The best order of 5 unequal ions in a linear harmonic trap

5 classical particles move on the x axis: 1 of kind A (charge q = 1, trap energy 0.5x²), 3 of kind B (charge q = 4, trap energy 0.5x²) and 1 of kind C (charge q = 9, trap energy 0.5x²). A pair at distance r adds qq′/r. Find the order in the ground state, and enclose its energy E₀.

Bounds, including the cost of other orders, are rounded outwards (lower ones down, upper ones up), and the closest rival's energy down and its slack up. Percentages come from the printed bounds.

Clusters first. Write each trap energy as kx²/2. The k total 5, so Lagrange's identity bounds the trap energy below by Σ_pairs kk′r²/10, and each pair can be minimized alone.
pair | number | energy | best r | minimum
AB | 3 | (1/10)r² + 4/r | 2.714 | 2.2104
AC | 1 | (1/10)r² + 9/r | 3.557 | 3.7954
BB | 3 | (1/10)r² + 16/r | 4.309 | 5.5699
BC | 3 | (1/10)r² + 36/r | 5.646 | 9.5639
So E₀ ≥ 55.82. The sum of a triple's three such pair energies has the minimum (certified as below) BAB 10.121 (×3), BAC 15.610 (×3), BBB 18.643 (×1), BBC 26.652 (×3). Each pair lies in 3 triples, and dividing the total by 3 gives E₀ ≥ 58.59. The 5 clusters of 4, divided by 3, give 62.55.

In a fixed order each pair energy is convex in x′ − x, so it lies above its tangent at trial positions, a constant force qq′/r². The particles then decouple. With G the net force on one from the others, minimizing kx²/2 − Gx gives E ≥ E_trial − Σ (kx − G)²/(2k) for that whole order. Take BBABC at −4.1, −1.7, −0.2, 1.3, 4.7. For each later particle, a row gives the distance, the pair energy and the force on that particle.
B₁ | 2.4, 6.6667, 2.778 | 3.9, 1.0256, 0.263 | 5.4, 2.963, 0.549 | 8.8, 4.0909, 0.465
B₂ | 1.5, 2.6667, 1.778 | 3, 5.3333, 1.778 | 6.4, 5.625, 0.879
A₃ | 1.5, 2.6667, 1.778 | 4.9, 1.8367, 0.375
B₄ | 3.4, 10.5882, 3.114
particle | G | kx | slack
B₁ | −4.055 | −4.1 | 0.0010
B₂ | −1.657 | −1.7 | 0.00092
A₃ | −0.112 | −0.2 | 0.0039
B₄ | 0.991 | 1.3 | 0.048
C₅ | 4.833 | 4.7 | 0.0088
The rows' pair energies sum to 14.7462 + 13.625 + 4.5034 + 10.5882, and the trap adds 21.7600. The minimum for BBABC is therefore in [65.160, 65.223].

trial for BBABC | lower | upper | gap/E₀
equal spacing 2.2 from −4.4, matched to the equilibrium | 24 | 71 | 72%
equilibrium rounded to 0.1 | 65.160 | 65.223 | 0.097%
equilibrium rounded to 0.01 | 65.21465 | 65.21498 | 0.00051%
equilibrium rounded to 0.001 | 65.2149120 | 65.2149198 | 1.2×10⁻⁵%
Measured from the final upper bound, the cluster bounds leave 14%, 10% and 4.1%.

The closest rival, BBBAC, taken at −4.3, −1.9, 0.2, 1.6, 4.4, has the unbalanced forces 0.142, −0.184, 0.137, −0.266, 0.171, so it can't go below its energy less its slack, 66.187 − 0.087 = 66.1. Certifying all 10 orders (up to reflection) at their equilibria, in interval arithmetic, took 0.02 s.
rank | order | spacings | E, at least
1 | BBABC | 2.39, 1.50, 1.46, 3.46 | 65.2149187
2 | BBBAC | 2.36, 2.12, 1.35, 2.89 | 66.173
3 | BABBC | 1.88, 1.27, 2.11, 3.43 | 66.91
4 | BBACB | 2.38, 1.56, 2.08, 2.99 | 71.23
5 | ABBBC | 1.15, 2.02, 2.10, 3.41 | 71.69
6 | BABCB | 1.89, 1.25, 2.81, 2.94 | 73.34
7 | BACBB | 1.98, 1.74, 2.78, 2.33 | 74.23
8 | ACBBB | 1.52, 2.85, 2.09, 2.31 | 76.43
9 | ABBCB | 1.13, 2.01, 2.81, 2.91 | 78.37
10 | ABCBB | 1.11, 2.61, 2.74, 2.30 | 79.78
The first equilibrium's energy is at most 65.2149188. So 65.2149187 ≤ E₀ ≤ 65.2149188, and the ground state is BBABC. Any inequivalent order costs at least 0.95 more, about 1.5% of E₀.